Certified bond orders and spin densities of a pentagonal bipyramid in the Hubbard model

The seven sites have one orbital each, and the 15 bonds are 1–2–3–4–5–6, 1–5, 1–6, 1–7, 2–6, 2–7, 3–6, 3–7, 4–6, 4–7 and 5–7. The Hamiltonian is H = −t Σ hᵢⱼ + U Σ nᵢ↑nᵢ↓, where hᵢⱼ = Σσ (c†ᵢσ cⱼσ + h.c.) hops along a bond. Here t = −1 and U = 4, so energies are in units of |t|.

Consider the lowest state of this finite lattice model with seven electrons and total spin S = Sᶻ = 1/2, or the equal mixture if there are several. We bound its expectation values of nine local operators X, such as h₁₆, Sᶻ₆, n₁↑n₁↓ and S₁·S₂. A bond's order is ⟨hᵢⱼ⟩/2.

Bounds are rounded outwards (lower ones down, upper ones up, after a tiny safety margin that can shift even round values). Ratios and percentages come from the printed numbers.

The one-electron levels are −2.317, −1.618 (twice), 0, 0.618 (twice) and 4.317, so seven free electrons leave an open shell, with one in the orbital at 0. Site by site, the frontier orbital is (0, 0, 0, 0, 0, 0.71, −0.71) at 0. A Lanczos vector of spin 1/2 over 1225 determinants shows that the lowest doublet has ⟨H⟩ ≤ −5.7451, against −4.6409 for the best determinant found, a correlation energy of 1.1042. So that doublet's ⟨X⟩ lies between the least and greatest values over all moments that obey its ceiling on ⟨H⟩, make ⟨A†B⟩ a positive semidefinite matrix, and have ⟨A†Z⟩ = 0 for Z = Σnᵢ − 7 and the total Sᶻ − 1/2 and S⁺. They are also invariant under the 20 permutations of the sites that preserve H. A and B run over 1, cᵢσ, nᵢ, nᵢ↑nᵢ↓, cᵢ↑cᵢ↓ and the spins Sᵢ and the families below, together with adjoints, spin-rotated images and i ↔ j.

level | added | moments | ⟨H⟩ ≥ | room under the ceiling | room/correlation energy | seconds for all X
1 | nᵢ↓cᵢ↑ on the 7 sites | 67 | −6.8742 | 1.1291 | 102% | 1.2
2 | Sᶻᵢcⱼ↑ + S⁻ᵢcⱼ↓ on the 15 bonds; Sᶻᵢcₖ↑ + S⁻ᵢcₖ↓ on the 6 pairs i, k two bonds apart | 233 | −5.9458 | 0.2007 | 18% | 6.4
3 | c†ᵢσ cⱼσ′ and cᵢσ cⱼσ′ on the 15 bonds; c†ⱼ↓cᵢ↑cᵢ↓ on the 15 bonds; nᵢcⱼ↑ on the 15 bonds | 616 | −5.8740 | 0.1289 | 12% | 51
4 | stationarity conditions, ⟨[H, A†B]⟩ = 0, true of any eigenstate, for A and B of the form cᵢ↑ or nᵢ↓cᵢ↑ | 616 | −5.8722 | 0.1271 | 12% | 40

Each end of each interval on ⟨X⟩ has its own verified certificate.

X | free electrons | level 1 | level 2 | level 3 | level 4 | symmetry-averaged trial state
h₁₂ | −1.015 | [−1.11, −0.26] | [−0.96, −0.62] | [−0.939, −0.681] | [−0.882, −0.735] | −0.852
h₁₆ | −0.603 | [−0.64, −0.28] | [−0.613, −0.469] | [−0.601, −0.491] | [−0.582, −0.511] | −0.563
h₁₆ − h₁₂ | 0.412 | [−0.35, 0.76] | [0.05, 0.43] | [0.119, 0.398] | [0.176, 0.335] | 0.289
Sᶻ₁ | 0.000 | [−0.04, 0.20] | [−0.029, 0.081] | [−0.022, 0.052] | [−0.018, 0.050] | −0.012
Sᶻ₆ | 0.250 | [−0.24, 0.35] | [0.04, 0.33] | [0.122, 0.305] | [0.127, 0.294] | 0.281
n₁↑n₁↓ | 0.221 | [0.013, 0.213] | [0.076, 0.168] | [0.090, 0.163] | [0.108, 0.147] | 0.135
n₆↑n₆↓ | 0.269 | [−0.01, 0.36] | [0.070, 0.256] | [0.092, 0.238] | [0.112, 0.201] | 0.179
S₁·S₂ | −0.097 | [−0.57, 0.27] | [−0.226, −0.038] | [−0.189, −0.072] | [−0.180, −0.078] | −0.118
S₁·S₆ | −0.034 | [−0.31, 0.01] | [−0.120, −0.029] | [−0.098, −0.037] | [−0.096, −0.039] | −0.052

Level 1 proves that the interaction lowers ⟨n₁↑n₁↓⟩. Level 2 proves that ⟨h₁₆⟩ > ⟨h₁₂⟩. No level proves that the interaction lowers ⟨S₁·S₂⟩ or that the spin density on site 1 is negative, as in the trial state. Subtracting level 4's intervals of h₁₆ and h₁₂ would give [0.153, 0.371], 1.37 times as wide as bounding the difference itself. Stationarity narrows the intervals by 7% for S₁·S₆ up to 47% for n₁↑n₁↓.

A worse trial state raises the ceiling. At level 3 the interval for h₁₂ then grows like this:

ceiling raised by | room | interval | width/√room
0 | 0.1289 | [−0.939, −0.681] | 0.72
0.1 | 0.2289 | [−0.972, −0.624] | 0.73
0.4 | 0.5289 | [−1.036, −0.483] | 0.76
2 | 2.1289 | [−1.186, −0.027] | 0.79

From the first row to the third, the width goes as the room to the power 0.54, near the ½ expected if the least energy at fixed ⟨X⟩ is quadratic in ⟨X⟩.